The one-dimensional soft-Coulomb model of H₃⁺

Two electrons on a continuous line repel by w(r) = 1/√(r² + 0.25), in atomic units. Fixed nuclei of charges 1, 1 and 1 at x = −2.25, −0.25 and 2.25 attract each with v(x) = −1/√((x + 2.25)² + 0.25) − 1/√((x + 0.25)² + 0.25) − 1/√((x − 2.25)² + 0.25). E is the lowest singlet, and E′ the lowest triplet. Nuclear repulsion is not included.

Bounds, including those on v, orbital energies and Onsager's cost, are rounded outwards (lower ones down, upper ones up). Gaps come from the printed numbers.

Cutting the line at ±8 with Neumann conditions can only lower E, and v ≥ −0.400 outside. With one or two electrons out there, their repulsion dropped and the rest bounded as below, the energy is at least −2.238 − 0.400 = −2.638 or −2 × 0.400 = −0.800. So a lower bound for |x| < 8 holds on the whole line, up to −2.638.

At the nuclei, v(−2.25) = −2 − 1/√4.25 − 1/√20.5 = −2.706, v(−0.25) = −1/√4.25 − 2 − 1/√6.5 = −2.877 and v(2.25) = −1/√20.5 − 1/√6.5 − 2 = −2.613. Inside the cuts, orbitals 1 to 4 have energies of at least −2.238, −1.878, −1.604, −0.899. Dropping w gives E ≥ −2 × 2.238 = −4.476.

Onsager: w is positive definite, so the two electrons with countercharges 0.5, 0.7 and 0.4 at −2.25, −0.25 and 2.25 have energy ≥ 0, self-terms included. In place of their repulsion, v becomes −0.5/√((x + 2.25)² + 0.25) − 0.3/√((x + 0.25)² + 0.25) − 0.6/√((x − 2.25)² + 0.25), at a cost of ½(2 + 0.5² + 0.7² + 0.4²)w(0) + 0.35w(2) + 0.28w(2.5) + 0.2w(4.5) ≤ 3.224. The new levels inside the cuts give E ≥ −2 × 0.945 − 3.224 = −5.114, worse than dropping w.

A preliminary trial state gives E ≤ −3.78. Bazley's inequality w ≥ P[P(w + c)⁻¹P]⁻¹P − c holds for any projection P and shift c > 0. If P keeps the orbital products with energy under the cutoff −3.78 + c, all others stay at or above −3.78, and a finite matrix gives the bound. For the orbitals (1,1) alone, ⟨w⟩ ≈ 0.992 would become 1/0.7622 − 0.5 ≈ 0.812 at c = 0.5. The cutoff −3.28 keeps five singlets and gives −3.787. The best trial state's main configurations in the first eight orbitals have these uncertified weights.
orbitals | energy | in that matrix's lowest state | in the best trial state
(1,1) | −2 × 2.238 = −4.476 | 0.5786 | 0.5555
(1,3) | −2.238 − 1.604 = −3.842 | 0.1699 | 0.1773
(1,2) | −2.238 − 1.878 = −4.116 | 0.1372 | 0.1432
(2,2) | −2 × 1.878 = −3.756 | 0.1113 | 0.1182
(2,3) | −1.878 − 1.604 = −3.482 | 0.0030 | 0.0032
(3,3) | −2 × 1.604 = −3.208 | left out | 0.0011
(2,4) | −1.878 − 0.899 = −2.777 | left out | 0.0008
all others | – | under 0.0005 | 0.0007

Rayleigh–Ritz with walls at ±8 gives upper bounds, and gaps are relative to w's effect, 0.693.
c | cutoff | Neumann states | lower | upper | gap | time
0.5 | −3.28 | 5 | −3.7863 | −3.7781 | 1.2% | 20 ms
1.5 | −2.28 | 15 | −3.7837 | −3.7811 | 0.38% | 20 ms
3 | −0.78 | 43 | −3.78292 | −3.78221 | 0.10% | 20 ms
10 | 6.22 | 198 | −3.782650 | −3.782602 | 0.0069% | 50 ms
30 | 26.22 | 621 | −3.7826364 | −3.7826336 | 0.00040% | 0.38 s
So −3.7826364 ≤ E ≤ −3.7826336. The trial state has ⟨w⟩ ≈ 0.435 and largest natural occupations 1.632, 0.336, 0.032, under 0.001, with 0.62, 0.70 and 0.68 electrons nearest to x = −2.25, −0.25 and 2.25.

The same method encloses the other state.
state | bound without w (inside the cuts) | main orbitals and weight | lower | upper | minus E
lowest triplet | −4.116 | (1,2), 93% | −3.738573 | −3.738554 | [0.0440606, 0.0440824]

Moving the three nuclei gives:
spacings | nuclear repulsion | that plus E | E′ − E
1, 1.5 | w(1) + w(1.5) + w(2.5) = 1.9191 | [−2.95402, −2.95400] | [0.31871, 0.31875]
1.5, 2 | w(1.5) + w(2) + w(3.5) = 1.4004 | [−2.82682, −2.82680] | [0.12139, 0.12142]
2, 2.5 | w(2) + w(2.5) + w(4.5) = 1.09816657 | [−2.6844699, −2.6844670] | [0.0440606, 0.0440824]
2.5, 3 | w(2.5) + w(3) + w(5.5) = 0.9021 | [−2.57149, −2.57147] | [0.01521, 0.01523]
3.5, 4 | w(3.5) + w(4) + w(7.5) = 0.6640 | [−2.43789, −2.43788] | [0.00154, 0.00156]
The total rises at each step outwards.